Ground state of a quantum graph with one independent loop and five Dirichlet ends

The wires are AD, CF, EH, FI, HJ, HK, JL, BO, CO, DO, JO, KO of length 1; AB, AC, BE, DE, FG, KM of length 2. On each, the Hamiltonian is −d²/dx². At an end marked O, ψ = 0. At the vertices A to M, ψ is continuous and its outgoing slopes add up to zero. Bound the lowest level λ₁.

Bounds are rounded outwards (lower ones down, upper ones up), and the tabulated energies are rounded up. Gaps come from the printed bounds.

The total length is 24, and cutting CF, FG, FI, JL or KM would isolate a part from O, so rearrangement onto an interval with one free end gives λ₁ ≥ π²/2304 ≥ 0.00428.

The torsion function w solves −w″ = 1. Its vertex values, named after the vertices, obey Σ(own − neighbour's)/ℓ = Σℓ/2, summed over a vertex's wires, of lengths ℓ:

4A − B − C − 2D = 5
−A + 4B − E = 5
−A + 5C − 2F = 4
−2A + 5D − E = 4
−B − D + 4E − 2H = 5
−2C + 5F − G − 2I = 4
−F + G = 2
−2E + 6H − 2J − 2K = 3
−2F + 2I = 1
−2H + 6J − 2L = 3
−2H + 5K − M = 4
−2J + 2L = 1
−K + M = 2

So (A, B, C, D, E, F, G, H, I, J, K, L, M) = (1462, 1042, 1404, 1076, 1456, 2279, 2779, 1228, 2404, 864, 989, 989, 1489)/250.

wire | ℓ | w, with x from the first end | maximum | ∫w | ∫w²
AB | 2 | 731/125 + 4x/25 − x²/2 | 5.861 at x = 4/25 | 10.68 | 57.6
AC | 2 | 731/125 + 221x/250 − x²/2 | 6.239 at x = 221/250 | 12.13 | 73.6
AD | 1 | 731/125 − 261x/250 − x²/2 | 5.848 at A | 5.16 | 26.8
BE | 2 | 521/125 + 457x/250 − x²/2 | 5.839 at x = 457/250 | 10.66 | 57.3
CF | 1 | 702/125 + 4x − x²/2 | 9.116 at F | 7.45 | 56.5
DE | 2 | 538/125 + 44x/25 − x²/2 | 5.853 at x = 44/25 | 10.79 | 58.7
EH | 1 | 728/125 − 103x/250 − x²/2 | 5.824 at E | 5.45 | 29.8
FG | 2 | 2279/250 + 2x − x²/2 | 11.116 at G | 20.90 | 219.1
FI | 1 | 2279/250 + x − x²/2 | 9.616 at I | 9.45 | 89.3
HJ | 1 | 614/125 − 239x/250 − x²/2 | 4.912 at H | 4.27 | 18.4
HK | 1 | 614/125 − 57x/125 − x²/2 | 4.912 at H | 4.52 | 20.5
JL | 1 | 432/125 + x − x²/2 | 3.956 at L | 3.79 | 14.4
KM | 2 | 989/250 + 2x − x²/2 | 5.956 at M | 10.58 | 56.7
BO | 1 | 521/125 − 917x/250 − x²/2 | 4.168 at B | 2.17 | 6.1
CO | 1 | 702/125 − 1279x/250 − x²/2 | 5.616 at C | 2.89 | 11.0
DO | 1 | 538/125 − 951x/250 − x²/2 | 4.304 at D | 2.24 | 6.5
JO | 1 | 432/125 − 739x/250 − x²/2 | 3.456 at J | 1.81 | 4.3
KO | 1 | 989/250 − 432x/125 − x²/2 | 3.956 at K | 2.06 | 5.6

For a positive function, the least value of −w″/w is a lower bound (Barta), so λ₁ ≥ 1/max w ≥ 0.08996. As a trial state, w gives λ₁ ≤ ∫w/∫w² ≈ 127.0/812.2, at most 0.1564.

Grounding one more vertex (ψ = 0 there) gives a lowest level of at most λ₂. The new torsion function peaks at 55/6 for A, 10.55 for B, 5.827 for C, 10.23 for D, 10.63 for E, 5.866 for F, 5.905 for G, 10.88 for H, 5.896 for I, 11.03 for J, 11.01 for K, 11.08 for L and 11.08 for M. With C grounded it has A = 272/71, B = 251/71, D = 241/71, E = 377/71, F = 7/2, G = 11/2, H = 661/142, I = 4, J = 945/284, K = 1087/284, L = 1087/284, M = 1655/284 and peaks at M, so Barta gives λ₂ ≥ 0.171.

The energy of w is 127.0/812.2 ≈ 0.15637, and its variance is 24/812.2 − 0.15637² ≈ 0.00510. Temple's bound is 0.15637 − 0.00510/(0.171 − 0.15637), which leaves nothing. Each further step solves −v″ = w and replaces w by v. The table gives its energy and variance, and Temple's bound both with λ₂ ≥ 0.171 and with λ₂ ≥ 0.231, which an exact count of levels proves.

step | upper | variance | lower, with 0.171 | with 0.231 | smaller gap/upper | time so far
1 | 0.1564 | 0.00510 | no bound | 0.0880 | 44% | <1 ms
2 | 0.1376 | 0.0010021 | 0.1075 | 0.1268 | 7.8% | 2 ms
3 | 0.1305 | 0.000343 | 0.1220 | 0.1270 | 2.7% | 5 ms
4 | 0.12815 | 0.000108 | 0.1256 | 0.1270 | 0.90% | 7 ms

With the bound on λ₂ at 1.80 times the last energy, this converges slowly. On a wire of length ℓ, a solution of energy k² is fixed by its end values, which allows an exact count. The number of levels below k² is Σ⌊kℓ/π⌋ plus the number of negative Gaussian pivots of the vertex matrix with diagonal Σ cot kℓ and off-diagonals −1/sin kℓ.

Here every kℓ is below π, so only the pivots count.

k | pivots, A to M | count
0.3565 | 5.00, 4.53, 6.01, 4.56, 3.73, 5.10, 0.698, 5.84, 0.0089, 5.69, 3.18, 0.796, 0.0078 | 0
0.3566 | 5.00, 4.53, 6.01, 4.56, 3.73, 5.09, 0.697, 5.84, 0.0079, 5.57, 2.94, 0.661, −0.299 | 1

The count alone gives 0.127092 ≤ λ₁ ≤ 0.127164.